He₂³⁺ at a bond length of 1 in a spheroidal cavity and in an electric field: bounding the electron's mean position along the axis from both sides by a moment bootstrap

An electron moves around two fixed nuclei on the z axis: A, of charge 2, at z = −0.5, and B, of charge 2, at z = 0.5. Its distances are a from A and b from B. An electric field of 2.5 is parallel to z. A hard wall confines it to a + b ≤ 4. E is the ground-state energy. In atomic units, without the constant Coulomb energy between A and B,
  H = −∇²/2 + V, with V = −2/a − 2/b + 5z/2.
Take it as known from a trial state that E ≤ −5.11726. The trial state's other means are not bounds, however. The task is to bound the electron's mean position along the axis in the exact state, without a basis set.

The configurations are |a − b| ≤ 1 ≤ a + b ≤ 4. Let c = (a² + b² − 1)/(2ab), the cosine of the angle between the directions to A and B. Also z = (a² − b²)/2. The lowest state is unique and has no nodes, so it is a function of a and b. With Δ = ∇²,
  |∇a|² = 1, |∇b|² = 1, ∇a·∇b = c, Δa = 2/a, Δb = 2/b.
The quantity to bound is the mean of O = a²/2 − b²/2. In the trial state, which comes from a large variational calculation, this mean is about −0.527 (computed).

Let ψ be the lowest state, ⟨X⟩ the mean of X with weight |ψ|², and g = ∇ ln ψ. For any function f, ⟨f(H − E)⟩ = 0, which after integrating by parts reads
  ⟨f|g|²/2 + f(V − E) − Δf/4⟩ = 0.
For any vector field Y, integrating by parts gives
  ⟨Y·g + div Y/2⟩ = 0,
where div(h∇v) = ∇h·∇v + hΔv. Here Y and ∇f must stay bounded near the charges, have no jumps, and grow at most like a power, so that no boundary term is left. The bootstrap keeps a few of these identities, forgets that they come from a wave function, and allows any probability distribution of the configuration and of g that satisfies them. The bound is the most extreme mean of any allowed distribution. An identity that this distribution already satisfies can't improve it alone. One that it violates may not either, if other distributions tie with it. To prove a bound, add the identities with multipliers, so that f and Y become sums. Completing the square in g gives
  ⟨f(V − E) − Δf/4 + div Y/2 − |Y|²/(2f)⟩ ≤ 0, provided that f ≥ 0.
As f ≥ 0, this stays true with E raised to −5.11726. Call the function in these brackets U. Then if O + U ≥ C everywhere, ⟨O⟩ ≥ C, and if O − U ≤ C everywhere, ⟨O⟩ ≤ C. “Proved” means that this was verified rigorously for all configurations by Bernstein subdivision. Proved bounds are rounded outwards. Limits are for ε → 0⁺, and a vanishing probability can still add to a mean that is large there. The distributions are rounded, so they meet even the kept identities only to within about 3% of their terms.

Each round scans a list of 26 simple identities (27 for the upper bound) for single additions, taking each f with its matching Y. It also looks for groups, by adding all the identities up to some degree and, if they gain, dropping the least useful in turn. It sets aside additions that gain too little, are numerically doubtful, or would bring more than 6 new identities or 14 in all. Of the rest it keeps the one with the largest estimate of ln(old gap/new gap)/(n + 1), even if another has a better bound. Here n is the number of identities added, and the gap is to the trial state's mean of O. Any other additions shown are picked afterwards, and only if their bounds are worse and don't nearly tie. The tests on the distributions also come afterwards, and play no part in the choice.

First the lower bound. Start with (1), (2) and (3):
  (1) f = 1: ⟨|g|²⟩/2 − 2⟨1/a⟩ − 2⟨1/b⟩ + 5⟨z⟩/2 − E = 0.
  (2) Y = ∇a: ⟨∇a·g⟩ + ⟨1/a⟩ = 0.
  (3) Y = ∇b: ⟨∇b·g⟩ + ⟨1/b⟩ = 0.
These alone give nothing beyond the range of O itself (computed).

Round 1. Some of the candidate identities:
  (4) f = b: ⟨b|g|²⟩/2 − ⟨1/b⟩/2 − 2 − 2⟨b/a⟩ + 5⟨bz⟩/2 − E⟨b⟩ = 0.
  (5) Y = b∇b: ⟨b∇b·g⟩ + 3/2 = 0.
  (6) f = a: ⟨a|g|²⟩/2 − ⟨1/a⟩/2 − 2 − 2⟨a/b⟩ + 5⟨az⟩/2 − E⟨a⟩ = 0.
  (7) Y = b²∇a: ⟨b²∇a·g⟩ + ⟨b²/a⟩ + ⟨bc⟩ = 0.
  (8) f = ab: ⟨ab|g|²⟩/2 − ⟨a/b⟩/2 − ⟨b/a⟩/2 − 2⟨a⟩ − 2⟨b⟩ − ⟨c⟩/2 + 5⟨abz⟩/2 − E⟨ab⟩ = 0.
  (9) Y = a∇a: ⟨a∇a·g⟩ + 3/2 = 0.
  (10) Y = a∇b: ⟨a∇b·g⟩ + ⟨a/b⟩ + ⟨c⟩/2 = 0.
  (11) Y = b∇a: ⟨b∇a·g⟩ + ⟨b/a⟩ + ⟨c⟩/2 = 0.
Adding identities to those kept so far would give (computed):
  (4), (5), (6), (7) and (8): ⟨O⟩ ≥ −1.44
  (6), (9) and (10): no gain (meaning under about 1% of what is left to gain)
  (4), (5) and (11): ⟨O⟩ ≥ −1.88
  (9): no gain
Keep (4), (5), (6), (7) and (8). Leaving one of them out would give, for example (computed):
  (4), (5), (6) and (7) alone: ⟨O⟩ ≥ −1.76
  (4), (5), (6) and (8) alone: ⟨O⟩ ≥ −1.70
With f = −0.62 + 0.8a + 0.76b − 0.6ab and Y = (0.25 + 0.2b²)∇a + (0.78 − 0.8b)∇b, ⟨O⟩ ≥ −1.47 is proved.
The allowed distribution with the smallest ⟨O⟩ is about this one (computed), which no wave function has:
  probability 0.6 at a = 1.43, b = 2.43 (on the axis, on the side of A), with g = −5.01∇a + 4.07∇b
  probability 0.26 at a = 0.22, b = 0.92 (on the side of A), with g = −3.13∇a − 0.33∇b
  probability 0.14 at a = 1.715, b = 2.285 (at the wall, on the side of A), with g = −9.42∇a + 7.63∇b

Round 2. Some of the candidate identities, tested on this distribution with E = −5.11726:
  (9) as above.
    Here the left side is −1.57 + 1.50 ≈ −0.07.
  (10) as above.
    Here the left side is −1.01 + 0.52 + 0.33 ≈ −0.16.
  (12) f = a³: ⟨a³|g|²⟩/2 − 3⟨a⟩ − 2⟨a³/b⟩ − 2⟨a²⟩ + 5⟨a³z⟩/2 − E⟨a³⟩ = 0.
    Here the left side is 6.3 − 3.5 − 2.1 − 3.3 − 10.5 + 12.6 ≈ −0.5.
  (13) f = a²b: ⟨a²b|g|²⟩/2 − ⟨a²/b⟩/2 − 3⟨b⟩/2 − 2⟨a²⟩ − 2⟨ab⟩ − ⟨ac⟩ + 5⟨a²bz⟩/2 − E⟨a²b⟩ = 0.
    Here the left side is 8.7 − 0.3 − 3.0 − 3.3 − 5.4 − 1.1 − 17.1 + 20.1 ≈ −1.4.
Adding identities to those kept so far would give (computed):
  (9): no gain
  (10): ⟨O⟩ ≥ −1.42
  (12) and (13): ⟨O⟩ ≥ −1.09
Keep (12) and (13). Leaving one of them out would give, for example (computed):
  (12) alone: no gain
  (13) alone: ⟨O⟩ ≥ −1.42
With f = 0.56 − 1.1a − 0.494b + 1.7ab + 0.6a³ − 1.05a²b and Y = (0.27 + 0.2b²)∇a + (0.47 − 0.68b)∇b, ⟨O⟩ ≥ −1.13 is proved.
One more round was tried, but did not end in a better proved bound.

Now the upper bound. Start with (1), (2) and (3).
With f = 0.4 and Y = 0.8∇a + 0.8∇b, ⟨O⟩ ≤ 1.16 is proved.
The allowed distribution with the largest ⟨O⟩ is about this one (computed), which no wave function has:
  probability 0.88 at a = 2, b = 1 (on the axis, on the side of B), with g = −2∇a − 2∇b
  probability 0.12 at a = 1, b = 2 (on the axis, on the side of A), with g = −2∇a − 2∇b
  probability 3.4ε at a = ε, b = 1 + ε (at A), with g = −2∇a − 2∇b
  probability 3.1ε at a = 1 + ε, b = ε (at B), with g = −2∇a − 2∇b

Round 1. Some of the candidate identities, tested on this distribution with E = −5.11726:
  (10) as above.
    Here the left side is −7.52 + 4.92 + 0.50 ≈ −2.10.
  (9) as above.
    Here the left side is −7.52 + 1.50 ≈ −6.02.
Adding identities to those kept so far would give (computed):
  (10): ⟨O⟩ ≤ 1.02
  (9): ⟨O⟩ ≤ 0.39
  (9) and (10): ⟨O⟩ ≤ −0.08
Keep (9) and (10). With f = 0.313 and Y = (0.7 − 0.54a)∇a + (0.16 + 0.5a)∇b, ⟨O⟩ ≤ −0.06 is proved.
The allowed distribution with the largest ⟨O⟩ is about this one (computed), which no wave function has:
  probability 0.44 at a = 0.37, b = 1.37 (on the axis, on the side of A), with g = −1.6∇a − 1.1∇b
  probability 0.33 at a = 1.9, b = 1.5 (on the side of B), with g = ∇a − 3.55∇b
  probability 0.23 at a = 0.87, b = 0.13 (between A and B, on the side of B), with g = −0.735∇a − 1.9∇b

Round 2. Some of the candidate identities, tested on this distribution with E = −5.11726:
  (11) as above.
    Here the left side is −2.60 + 1.92 + 0.25 ≈ −0.43.
  (5) as above.
    Here the left side is −3.00 + 1.50 ≈ −1.50.
  (14) Y = b²∇b: ⟨b²∇b·g⟩ + 2⟨b⟩ = 0.
    Here the left side is −4.24 + 2.26 ≈ −1.98.
Adding identities to those kept so far would give (computed):
  (11): ⟨O⟩ ≤ −0.12
  (5): ⟨O⟩ ≤ −0.22
  (14): ⟨O⟩ ≤ −0.16
Keep (5). With f = 0.475 and Y = (1.09 − 0.51a)∇a + (0.22 + 0.73a − 0.2b)∇b, ⟨O⟩ ≤ −0.21 is proved.
The allowed distribution with the largest ⟨O⟩ is about this one (computed), which no wave function has:
  probability 0.767 at a = 0.39, b = 1.02 (on the side of A), with g = −1.88∇a − 0.633∇b
  probability 0.21 at a = 1.52, b = 0.86 (on the side of B), with g = −0.66∇a − 2.44∇b
  probability 0.023 at a = 1.5, b = 2.5 (at the wall, on the axis, on the side of A), with g = −0.684∇a − 1.72∇b
  probability 0.48ε at a = 1 + ε, b = ε (at B), with g = −1.22∇a − 2∇b

Round 3. Some of the candidate identities, tested on this distribution with E = −5.11726:
  (8) as above.
    Here the left side is 2.16 − 0.58 − 1.08 − 1.31 − 2.04 − 0.19 − 0.23 + 3.41 ≈ 0.14.
  (15) Y = ab∇a: ⟨ab∇a·g⟩ + 3⟨b⟩/2 + ⟨ac⟩/2 = 0.
    Here the left side is −1.53 + 1.53 + 0.18 ≈ 0.18.
  (11) as above.
    Here the left side is −2.19 + 2.16 + 0.19 ≈ 0.16.
  (16) Y = ab∇b: ⟨ab∇b·g⟩ + 3⟨a⟩/2 + ⟨bc⟩/2 = 0.
    Here the left side is −1.35 + 0.98 + 0.19 ≈ −0.18.
  (4) as above.
    Here the left side is 2.74 − 0.74 − 2.00 − 4.33 − 0.80 + 5.22 ≈ 0.09.
  (17) Y = a²∇a: ⟨a²∇a·g⟩ + 2⟨a⟩ = 0.
    Here the left side is −1.61 + 1.31 ≈ −0.30.
  (18) f = a²: ⟨a²|g|²⟩/2 − 3/2 − 2⟨a²/b⟩ − 2⟨a⟩ + 5⟨a²z⟩/2 − E⟨a²⟩ = 0.
    Here the left side is 2.58 − 1.50 − 2.36 − 1.31 + 0.56 + 3.34 ≈ 1.31.
  (19) Y = a²∇b: ⟨a²∇b·g⟩ + ⟨a²/b⟩ + ⟨ac⟩ = 0.
    Here the left side is −1.69 + 1.18 + 0.36 ≈ −0.15.
Adding identities to those kept so far would give (computed):
  (11): ⟨O⟩ ≤ −0.25
  (8), (15) and (16): ⟨O⟩ ≤ −0.33
  (4) and (11): ⟨O⟩ ≤ −0.25
  (17): ⟨O⟩ ≤ −0.24
  (17), (18) and (19): ⟨O⟩ ≤ −0.25
Keep (8), (15) and (16). Leaving one of them out would give, for example (computed):
  (8) and (15) alone: ⟨O⟩ ≤ −0.23
  (8) and (16) alone: ⟨O⟩ ≤ −0.24
With f = 0.665 − 0.03ab and Y = (1.33 − 0.65a + 0.45ab)∇a + (0.3 + 1.1a − 0.16b − 0.7ab)∇b, ⟨O⟩ ≤ −0.328 is proved.
The allowed distribution with the largest ⟨O⟩ is about this one (computed), which no wave function has:
  probability 0.464 at a = 0.31, b = 1.01 (on the side of A), with g = −1.94∇a − 0.4∇b
  probability 0.31 at a = 0.96, b = 1.52 (on the side of A), with g = −2.19∇a − 0.15∇b
  probability 0.12 at a = 1.34, b = 0.5 (on the side of B), with g = −1.18∇a − 1.9∇b
  probability 0.08 at a = 0.81, b = 0.19 (between A and B, on the side of B), with g = −1.32∇a − 1.59∇b
  probability 0.026 at a = 1.9, b = 2.1 (at the wall, on the side of A), with g = −3.47∇a + 1.36∇b

Round 4. Some of the candidate identities, tested on this distribution with E = −5.11726:
  (4) as above.
    Here the left side is 2.65 − 0.67 − 2.00 − 4.19 − 1.29 + 5.47 ≈ −0.03.
  (11) as above.
    Here the left side is −2.31 + 2.09 + 0.18 ≈ −0.04.
  (7) as above.
    Here the left side is −2.94 + 2.36 + 0.53 ≈ −0.05.
  (14) as above.
    Here the left side is −1.95 + 2.14 ≈ 0.19.
  (17) as above.
    Here the left side is −1.52 + 1.43 ≈ −0.09.
  (6) as above.
    Here the left side is 1.92 − 1.01 − 2.00 − 2.05 − 0.37 + 3.67 ≈ 0.16.
Adding identities to those kept so far would give (computed):
  (4) and (11): ⟨O⟩ ≤ −0.341
  (4), (7) and (14): ⟨O⟩ ≤ −0.391
  (11): ⟨O⟩ ≤ −0.334
  (17): no gain
  (6): ⟨O⟩ ≤ −0.337
Keep (4), (7) and (14). Leaving one of them out would give, for example (computed):
  (4) and (14) alone: ⟨O⟩ ≤ −0.346
  (4) and (7) alone: ⟨O⟩ ≤ −0.334
With f = 0.934 − 0.5b + 0.14ab and Y = (1.35 − 0.5a + 0.66ab − 0.4b²)∇a + (0.774 + a − 1.5b − 0.7ab + 0.7b²)∇b, ⟨O⟩ ≤ −0.385 is proved.

Together, −1.13 ≤ ⟨O⟩ ≤ −0.385.